Proving Temple's hypothesis for ¹Σg⁺, ³Σu⁺ and ¹Σu⁺ in He₆¹⁰⁺ (line, R = 1.25 bohr)

Two electrons move in the continuum around fixed nuclei: He(1), He(2), He(3), He(4), He(5) and He(6) lie on a line in that order, with spacing R, where R = 1.25. In atomic units Ĥ = h₁ + h₂ + 1/r₁₂, with h = −∇²/2 − 2/r_He(1) − 2/r_He(2) − 2/r_He(3) − 2/r_He(4) − 2/r_He(5) − 2/r_He(6). Energies omit the nuclear repulsion, 5·4/1.25 + 4·4/2.5 + 3·4/3.75 + 2·4/5 + 4/6.25 = 27.84. The point group is D∞h, of whose rotations about the z axis only multiples of 45° are used to sort the states. In each of the sectors ¹Σg⁺ (totally symmetric), ³Σu⁺ (transforming like z) and ¹Σu⁺, the levels are E₀ ≤ E₁ ≤ …, with each multiplet counted once. How much repulsion must a bound on E₁ keep for Temple's inequality to bound E₀?

Bounds are rounded outwards (lower ones and ρ down, upper ones up). Gaps and widths come from the printed numbers, and the gaps are rounded up.

For a normalized ψ of K symmetrized correlated Gaussians, λ = ⟨Ĥ⟩ is an upper bound and r = (Ĥ − λ)ψ is the residual. If λ < ρ ≤ E₁, then (Ĥ − E₀)(Ĥ − ρ) ≥ 0, which gives Temple's E₀ ≥ λ − ‖r‖²/(ρ − λ). Even with half its kinetic energy, h is certified to stay above −12.7. So with T the electrons' kinetic energy and any s > 0, Ĥ + c ≥ (T + s)/2 for c = 25.4 + s/2. Dividing the product by Ĥ + c discounts the residual's short wavelengths, and gives the weighted bound E₀ ≥ λ − μ(ρ + c)/(ρ − λ) for a certified μ ≥ 2⟨r|(T + s)⁻¹|r⟩. Both norms are rounded up far enough to cover the rounding of λ.

The states of h below −2.95 are counted by the eigenvalues above 1 of its Birman–Schwinger kernel. Expanding that in 3036 Sturmians, with a bound on the rest, shows that eigenvalue number 25 is at most 0.994, so there are only 24: 6×σg + 4×σu + 3×πu + 2×πg + δg + δu. Gaussian orbitals |i⟩ approximate those, and πu + πg + σu + 2×σg more allow for correlation. Bounds on their residuals prove h ≥ Σ eᵢ|i⟩⟨i| − 2.95(1 − P), where P projects on all 31. These are the main ones used below, with their radius about the centre of charge, their mean inverse distance from each kind of centre (which shows where they sit) and their e:

orbital | √⟨r²⟩ | ⟨1/r_He(1)⟩ | ⟨1/r_He(2)⟩ | ⟨1/r_He(3)⟩ | e
1σg | 1.12 | 0.35 | 0.69 | 1.40 | −7.713
1σu | 1.71 | 0.45 | 1.00 | 0.94 | −7.198
2σg | 2.09 | 0.59 | 1.04 | 0.72 | −6.639
2σu | 2.13 | 0.66 | 0.73 | 0.99 | −6.083
3σg | 2.9 | 1.01 | 0.65 | 0.48 | −5.245
3σu | 2.7 | 0.92 | 0.75 | 0.65 | −4.974

Without repulsion a configuration has its bare energy, the sum of its e. A state with an electron outside P is only known to lie above −7.713 − 2.95 = −10.663, a ceiling on every bound from these orbitals. Bazley's projection restores part of the repulsion: by Cauchy–Schwarz, 1/r₁₂ is at least the operator that is (Q r₁₂ Q)⁻¹ on a set Q of configurations and 0 elsewhere, so that replacement lowers every level. A bound is set either by an eigenvalue of the matrix inside Q or by something left outside. Q starts from the lowest two configurations. Each later step adds the lowest one outside if that holds the bound down, and otherwise the one that gains most at that step. The first few give a certificate: with their bare energies D on a diagonal and a rounded matrix M ≥ Q r₁₂ Q, completing squares in D + M⁻¹ − x leaves as many negative ones as there are eigenvalues below x. That is done with the exact M⁻¹ and shown rounded, without terms under 0.0005, and rounding M and x can leave it a little below the table's row for the same configurations. The conclusions use each table's last row, and not these short certificates. Each table also shows how far below λ the two bounds on E₀ fall with that ρ, rounded up.

¹Σg⁺ has 8·9/2 (σg⊗σg) + 5·6/2 (σu⊗σu) + 4·5/2 (πu⊗πu) + 3·4/2 (πg⊗πg) + 1·2/2 (δg⊗δg) + 1·2/2 (δu⊗δu) = 69 configurations. With K = 256 (97 s), λ = −14.570801, ‖r‖² = 0.290, s = 5, c = 27.9 and μ = 3.87×10⁻⁵.

added to Q | its bare energy | ρ set by | ρ | ρ − λ | Temple gap | weighted gap
nothing |  | (1σu)² | −14.396 | 0.174801 | 1.66 | 0.002990
(1σg)² | −7.713 − 7.713 = −15.426 | (1σu)² | −14.396 | 0.174801 | 1.66 | 0.002990
(1σu)² | −7.198 − 7.198 = −14.396 | 1σg 2σg | −14.352 | 0.218801 | 1.33 | 0.002397
1σg 2σg | −7.713 − 6.639 = −14.352 | Q's matrix | −13.918 | 0.652801 | 0.445 | 0.000829
1σu 2σu | −7.198 − 6.083 = −13.281 | Q's matrix | −13.883 | 0.687801 | 0.422 | 0.000789
(2σg)² | −6.639 − 6.639 = −13.278 | Q's matrix | −13.867 | 0.703801 | 0.413 | 0.000772
(2σu)² | −6.083 − 6.083 = −12.166 | Q's matrix | −13.857 | 0.713801 | 0.407 | 0.000762
all 69 |  | Q's matrix | −13.817 | 0.753801 | 0.385 | 0.000724

Dropping the repulsion already gives ρ > λ. For the first three, with x = −13.919:

rows of M | rows of M⁻¹, to four decimals | diagonal of D + M⁻¹ − x
1.396  −0.476  0.463 | 0.8080  0.1377  −0.1348 | −0.6990
−0.476  2.086  −0.722 | 0.1377  0.5699  0.1706 | 0.0929
0.463  −0.722  2.038 | −0.1348  0.1706  0.5817 | 0.1487

The quadratic form is about −0.699(v₁ − 0.197v₂ + 0.193v₃)² + 0.175(v₃ + 0.824v₂)² + 0.0012v₂². Outside Q nothing is below 1σu 2σu at −13.281, so E₁ ≥ −13.919, against the table's −13.918.

³Σu⁺ has 8·5 (σg⊗σu) + 4·3 (πu⊗πg) + 1·1 (δg⊗δu) = 53 configurations. With K = 256 (120 s), λ = −14.401770, ‖r‖² = 0.289, s = 5, c = 27.9 and μ = 2.90×10⁻⁵.

added to Q | its bare energy | ρ set by | ρ | ρ − λ | Temple gap | weighted gap
nothing |  | 1σu 2σg | −13.837 | 0.564770 | 0.512 | 0.000723
1σg 1σu | −7.713 − 7.198 = −14.911 | 1σu 2σg | −13.837 | 0.564770 | 0.512 | 0.000723
1σu 2σg | −7.198 − 6.639 = −13.837 | 1σg 2σu | −13.796 | 0.605770 | 0.478 | 0.000676
1σg 2σu | −7.713 − 6.083 = −13.796 | Q's matrix | −13.471 | 0.930770 | 0.311 | 0.000450
2σg 2σu | −6.639 − 6.083 = −12.722 | Q's matrix | −13.441 | 0.960770 | 0.301 | 0.000437
1σu 3σg | −7.198 − 5.245 = −12.443 | Q's matrix | −13.434 | 0.967770 | 0.299 | 0.000434
2σu 3σg | −6.083 − 5.245 = −11.328 | Q's matrix | −13.428 | 0.973770 | 0.297 | 0.000431
all 53 |  | Q's matrix | −13.417 | 0.984770 | 0.294 | 0.000427

Dropping the repulsion already gives ρ > λ. For the first three, with x = −13.474:

rows of M | rows of M⁻¹, to four decimals | diagonal of D + M⁻¹ − x
2.31  −0.71  0.40 | 0.4760  0.1033  −0.0655 | −0.9610
−0.71  2.98  −0.46 | 0.1033  0.3693  0.0590 | 0.0063
0.40  −0.46  2.18 | −0.0655  0.0590  0.4832 | 0.1612

The quadratic form is about −0.961(v₁ − 0.107v₂ + 0.068v₃)² + 0.166(v₃ + 0.313v₂)² + 0.0011v₂². Outside Q nothing is below 2σg 2σu at −12.722, so E₁ ≥ −13.474, against the table's −13.471.

¹Σu⁺ has 8·5 (σg⊗σu) + 4·3 (πu⊗πg) + 1·1 (δg⊗δu) = 53 configurations. With K = 256 (120 s), λ = −14.028440, ‖r‖² = 0.344, s = 5, c = 27.9 and μ = 5.40×10⁻⁵.

added to Q | its bare energy | ρ set by | ρ | ρ − λ | Temple gap | weighted gap
nothing |  | 1σu 2σg | −13.837 | 0.191440 | 1.80 | 0.003967
1σg 1σu | −7.713 − 7.198 = −14.911 | 1σu 2σg | −13.837 | 0.191440 | 1.80 | 0.003967
1σu 2σg | −7.198 − 6.639 = −13.837 | 1σg 2σu | −13.796 | 0.232440 | 1.48 | 0.003277
1σg 2σu | −7.713 − 6.083 = −13.796 | Q's matrix | −13.327 | 0.701440 | 0.491 | 0.001122
1σu 3σg | −7.198 − 5.245 = −12.443 | Q's matrix | −13.300 | 0.728440 | 0.473 | 0.001083
2σg 2σu | −6.639 − 6.083 = −12.722 | Q's matrix | −13.285 | 0.743440 | 0.463 | 0.001062
2σg 3σu | −6.639 − 4.974 = −11.613 | Q's matrix | −13.273 | 0.755440 | 0.456 | 0.001046
all 53 |  | Q's matrix | −13.234 | 0.794440 | 0.434 | 0.000997

Dropping the repulsion already gives ρ > λ. For the first three, with x = −13.327:

rows of M | rows of M⁻¹, to four decimals | diagonal of D + M⁻¹ − x
1.348  −0.310  0.551 | 0.8406  0.0732  −0.2005 | −0.7434
−0.310  1.692  −0.682 | 0.0732  0.6884  0.2082 | 0.1784
0.551  −0.682  2.061 | −0.2005  0.2082  0.6077 | 0.1387

The quadratic form is about −0.743(v₁ − 0.098v₂ + 0.270v₃)² + 0.193(v₃ + 0.978v₂)² + 0.0013v₂². Outside Q nothing is below 2σg 2σu at −12.722, so E₁ ≥ −13.327.

Below, E₀ is enclosed by λ and the smallest gap. Separate Ritz calculations bound E₁ from above. The width of E₀'s enclosure is given relative to the ionization energy (the ion's ground energy, from a separate trial function, less this level's upper bound: −7.690 + 14.570 = 6.880 for ¹Σg⁺, −7.690 + 14.401 = 6.711 for ³Σu⁺, −7.690 + 14.028 = 6.338 for ¹Σu⁺).

sector | leading configurations of E₀ → E₁ (uncertified) | E₀ | width | E₁ | E₁ − E₀
¹Σg⁺ | (1σg)² (83%) → (1σu)² (48%) | [−14.571525, −14.570801] | 0.011% | [−13.817, −13.748] | [0.753, 0.824]
³Σu⁺ | 1σg 1σu (96%) → 1σu 2σg (88%) | [−14.402197, −14.401770] | 0.0064% | [−13.417, −13.387] | [0.984, 1.016]
¹Σu⁺ | 1σg 1σu (85%) → 1σu 2σg (48%) | [−14.029437, −14.028440] | 0.016% | [−13.234, −13.150] | [0.794, 0.880]

The lowest triplet is ³Σu⁺, as the same methods give ³Σg⁺ ≥ −13.865, ³Πu ≥ −11.971, ³Πg ≥ −11.633 and at least −10.732 in every other sector.